The ground-state spin of Cu₆Ni₄Cr₄ as a 14-site fragment of the triangular lattice

Sites 1, 6, 7, 8, 9, 14 are Cu²⁺ (s = 1/2); sites 2, 5, 10, 13 are Ni²⁺ (s = 1); sites 3, 4, 11, 12 are Cr³⁺ (s = 3/2). H = Σ J Sᵢ·Sⱼ over 18 bonds (model values, cm⁻¹):
J = 100 on 1–7, 6–8, 7–9, 8–14
J = 20 on 1–2, 2–7, 5–6, 5–8, 7–10, 8–13, 9–10, 13–14
J = 16 on 3–4, 11–12
J = 12 on 2–3, 4–5, 10–11, 12–13
Without diagonalizing, which total spin from 0 to 13 has the least energy E(S)? M is the total Sᶻ.

Bounds are rounded outwards (lower ones down, upper ones up) unless marked “about”. Differences and the percentage come from the printed bounds.

Lieb–Mattis fails on the loop 1–2–7–1, with its 3 antiferromagnetic bonds. A best collinear state turns 2, 4, 7, 8, 10, 12 down and frustrates 2–7, 5–6, 7–10, 13–14, for an energy −324 + 2×40 = −244 and |M| = 1. Others tie with it at |M| = 0. A matrix-product state certifies E(0) ≤ −418.97. Any sector with a lower bound above that is out.

Split H − (368/9)M into solvable pieces, whose minima add up to a lower bound. S(A) sums the spins on the sites A, and a ⊗ b → c gives the sizes of two spins and of their sum. M′ is a piece's own M:
  (8/3) S₁·S₂ − 4M′ is least at 1/2 ⊗ 1 → 1/2: (8/3)×(−1) − 4×(1/2) = −14/3; likewise S₅·S₆, S₉·S₁₀ and S₁₃·S₁₄
  (8/9) S₃·S₄ − (16/9)M′ is least at 3/2 ⊗ 3/2 → 1: (8/9)×(−11/4) − (16/9)×1 = −38/9; likewise S₁₁·S₁₂
  (40/9) S₂·S(1,3) − (80/9)M′ is least at 1 ⊗ 2 → 1: (40/9)×(−3) − (80/9)×1 = −200/9; likewise S₅·S(4,6), S₁₀·S(9,11) and S₁₃·S(12,14)
  (68/9) S₃·S(2,4) − (136/9)M′ is least at 3/2 ⊗ 5/2 → 1: (68/9)×(−21/4) − (136/9)×1 = −493/9; likewise S₄·S(3,5), S₁₁·S(10,12) and S₁₂·S(11,13)
  (656/9) S₇·S(1,9) − (136/9)M′ is least at 1/2 ⊗ 1 → 1/2: (656/9)×(−1) − (136/9)×(1/2) = −724/9; likewise S₈·S(6,14)
  (64/9) S₇·S(1,2,9) is least at 1/2 ⊗ 2 → 3/2: (64/9)×(−3/2) = −32/3; likewise S₇·S(1,9,10), S₈·S(5,6,14) and S₈·S(6,13,14)
  (58/9) S(1,2,7)² − (116/9)M′ is least at spin 0: (58/9)×0 − (116/9)×0 = 0; likewise S(5,6,8)², S(7,9,10)² and S(8,13,14)²
Bonds in several pieces get their full J: 116/9 + 40/9 + 8/3 = 20 on 1–2; 656/9 + 116/9 + 2×64/9 = 100 on 1–7; 68/9 + 40/9 = 12 on 2–3; 116/9 + 64/9 = 20 on 2–7; 2×68/9 + 8/9 = 16 on 3–4 (and bonds equivalent by symmetry). The pieces' fields total 136/9 + 116/9 + 80/9 + 4 = 368/9 on 1, 2, 5, 6, 9, 10, 13, 14; 2×136/9 + 80/9 + 16/9 = 368/9 on 3, 4, 11, 12; 136/9 + 2×116/9 = 368/9 on 7, 8. Subtract the squares' s(s+1) terms, 812/9. The sum is −4×14/3 − 2×38/9 − 4×200/9 − 4×493/9 − 2×724/9 − 4×32/3 − 812/9 = −5660/9, so at M = S, E(S) ≥ −5660/9 + (368/9)S. That reaches −418.97 at S ≈ 5.13, and excludes S ≥ 6.

A moment bound minimizes ⟨H⟩ requiring only ⟨O†O⟩ ≥ 0 for spin polynomials O of a given degree (at degree 3, scalars and vectors on connected sites), and that S² acts as S(S+1) in the moments used. Optimality adds two facts about a sector's lowest state: ⟨[H, Sᵢ·Sⱼ×Sₖ]⟩ = 0, and ⟨[O, [H, O]]⟩ ≥ 0 for O = Σ c Sᵢ·Sⱼ. Certified bounds on E(S) (costs are for S = 0), with a dash where one wasn't run:
S | multiplets | degree 1 (28 moments, <0.1 s) ≥ | degree 2 (989, 2 s) ≥ | + optimality (989, 2 s) ≥ | + degree 3 (2019, 7 s) ≥ | trial ≤
0 | 8502 | −567.46 | −420.64 | −420.19 | −419.32 | −418.97
1 | 23,166 | −567.46 | −416.87 | −416.36 | −415.20 | −414.15
2 | 31,809 | −566.19 | −407.91 | – | – | –
3 | 33,189 | −560.29 | −393.57 | – | – | –
4 | 28,645 | −549.53 | −373.84 | – | – | –
5 | 21,037 | −533.66 | −348.11 | – | – | –
The spins not listed are already excluded.

Degree 1 removes none; degree 2 removes S = 1 to 5. E(0) is enclosed to 0.35 cm⁻¹ (0.084% of 418.97). So the ground state has S = 0. The lowest level of another spin lies between −415.2 + 418.97 = 3.77 and −414.15 + 419.32 = 5.17 cm⁻¹ higher. In H − hM, no higher spin crosses before h = 3.77 cm⁻¹, about 4.0 T at g = 2 (0.9337 cm⁻¹ per tesla).

Uncertified, symmetrized ⟨Sᵢ·Sⱼ⟩ at S = 0 in the last relaxation (trial state in brackets), for one bond of each symmetry class: −0.46 (−0.46) on 1–2, −0.49 (−0.49) on 1–7, −2.10 (−2.10) on 2–3, 0.16 (0.15) on 2–7, −3.04 (−3.04) on 3–4.